A particle in a heptomino

A B · ·
· C D E
F G · ·

A to G are unit squares. Bound the lowest eigenvalue λ of the continuum −∇² in the lettered region, with ψ = 0 on its walls. Where is the coarse lower bound's slack?

Bounds are rounded outwards (lower ones down, upper ones up). Gaps come from the printed bounds.

Enlarging the region lowers λ, so the enclosing 4×3 box gives λ ≥ π²(1/16 + 1/9) ≥ 1.713. Rounding it into a disc of the same area 7 also lowers it (Faber–Krahn), so λ ≥ 2.4048²π/7 ≥ 2.595. Along a wall-to-wall chord of length ℓ, the kinetic energy is at least π²/ℓ² per unit probability. Summed over the axis-parallel chords through a point, 1/ℓ² is 1/9 + 1/9 = 2/9 in C; 1/9 + 1/4 = 13/36 in B and G; 1/9 + 1 = 10/9 in D and E; 1/4 + 1 = 5/4 in A and F. So λ ≥ 2π²/9 ≥ 2.193.

The inscribed 1×3 rectangle BCG gives λ ≤ 10π²/9 ≤ 10.97. A better trial state mixes the normalized ground states of four rectangles, each extended by zero: u₁ on BCG (1×3, level 10.97), u₂ on CDE (3×1, level 10.97), u₃ on AB (2×1, level 12.34) and u₄ on FG (2×1, level 12.34). Where they overlap, (∫uᵢuⱼ, ∫∇uᵢ·∇uⱼ) is (0.256, 0.563) for u₁u₂; (0.214, 0.767) for u₁u₃ and u₁u₄. These are rounded to the safe side, and ψ = 10u₁ + 8u₂ + 3u₃ + 3u₄ has ∫ψ² ≥ 248.64 and ∫|∇ψ|² ≤ 2203.32, so λ ≤ 8.862.

Hersch's method gives each shared edge its own number p, and adds p∫ψ² over that edge to the energy on one side and −p∫ψ² on the other, which changes nothing in total. Each square then separates into intervals with these Robin coefficients at their ends (∞ at walls), and λ is at least the lowest square's level. The table gives each interval's two coefficients and its ground state, with rounded constants and coordinates measured within the square, and adds up the exact levels, each rounded down.

square | x ends: ground state | y ends: ground state | level ≥
A | (∞, −1.9): sinh(1.80x) | (∞, ∞): sin(πy) | −3.24 + 9.86 = 6.62
B | (1.9, ∞): sin(2.27(1−x)) | (−0.6, ∞): sin(1.05(1−y)) | 5.14 + 1.10 = 6.24
C | (∞, 1.9): sin(2.27x) | (0.6, 0.6): cos(1.04y − 0.52) | 5.14 + 1.08 = 6.22
D | (−1.9, 1.9): exp(−1.9x) | (∞, ∞): sin(πy) | −3.61 + 9.86 = 6.25
E | (−1.9, ∞): sinh(1.80(1−x)) | (∞, ∞): sin(πy) | −3.24 + 9.86 = 6.62
F | (∞, −1.9): sinh(1.80x) | (∞, ∞): sin(πy) | −3.24 + 9.86 = 6.62
G | (1.9, ∞): sin(2.27(1−x)) | (∞, −0.6): sin(1.05y) | 5.14 + 1.10 = 6.24

Hence λ ≥ 6.22, set by C. Subdividing tightens this. Each row below uses the optimal p on its grid for the lower bound, and Rayleigh–Ritz with piecewise biquadratic functions for the upper one. Graded parts grow as 1:3:5:… from both ends.

parts per side | numbers p | functions | lower | upper | gap/upper | time
1 | 6 | 13 | 6.27 | 7.71 | 19% | 6 ms
2 equal | 40 | 81 | 6.70 | 7.58 | 12% | 10 ms
4 equal | 192 | 385 | 7.08 | 7.50 | 5.6% | 30 ms
8 equal | 832 | 1665 | 7.28 | 7.47 | 2.5% | 80 ms
8 graded | 832 | 1665 | 7.360 | 7.452 | 1.2% | 80 ms
16 graded | 3456 | 6913 | 7.422 | 7.449 | 0.36% | 0.4 s

The certificate's 6.22 closes 75% of the gap between Faber–Krahn's 2.595 and the upper bound 7.449.

With undivided squares, the best p makes all 7 levels equal, and their Lagrange multipliers act as probabilities. On the best trial state the 7 inequalities have a total slack of 7.449 − 6.27 ≈ 1.2. The shares, uncertified, are:

square | multiplier | trial probability | slack
C | 49.5% | 53.4% | 47.5%
B, G (each) | 15.7% | 15.2% | 22.1%
D | 12.3% | 11.8% | 4.5%
A, F (each) | 3.3% | 2.0% | 1.9%
E | 0.2% | 0.4% | <0.1%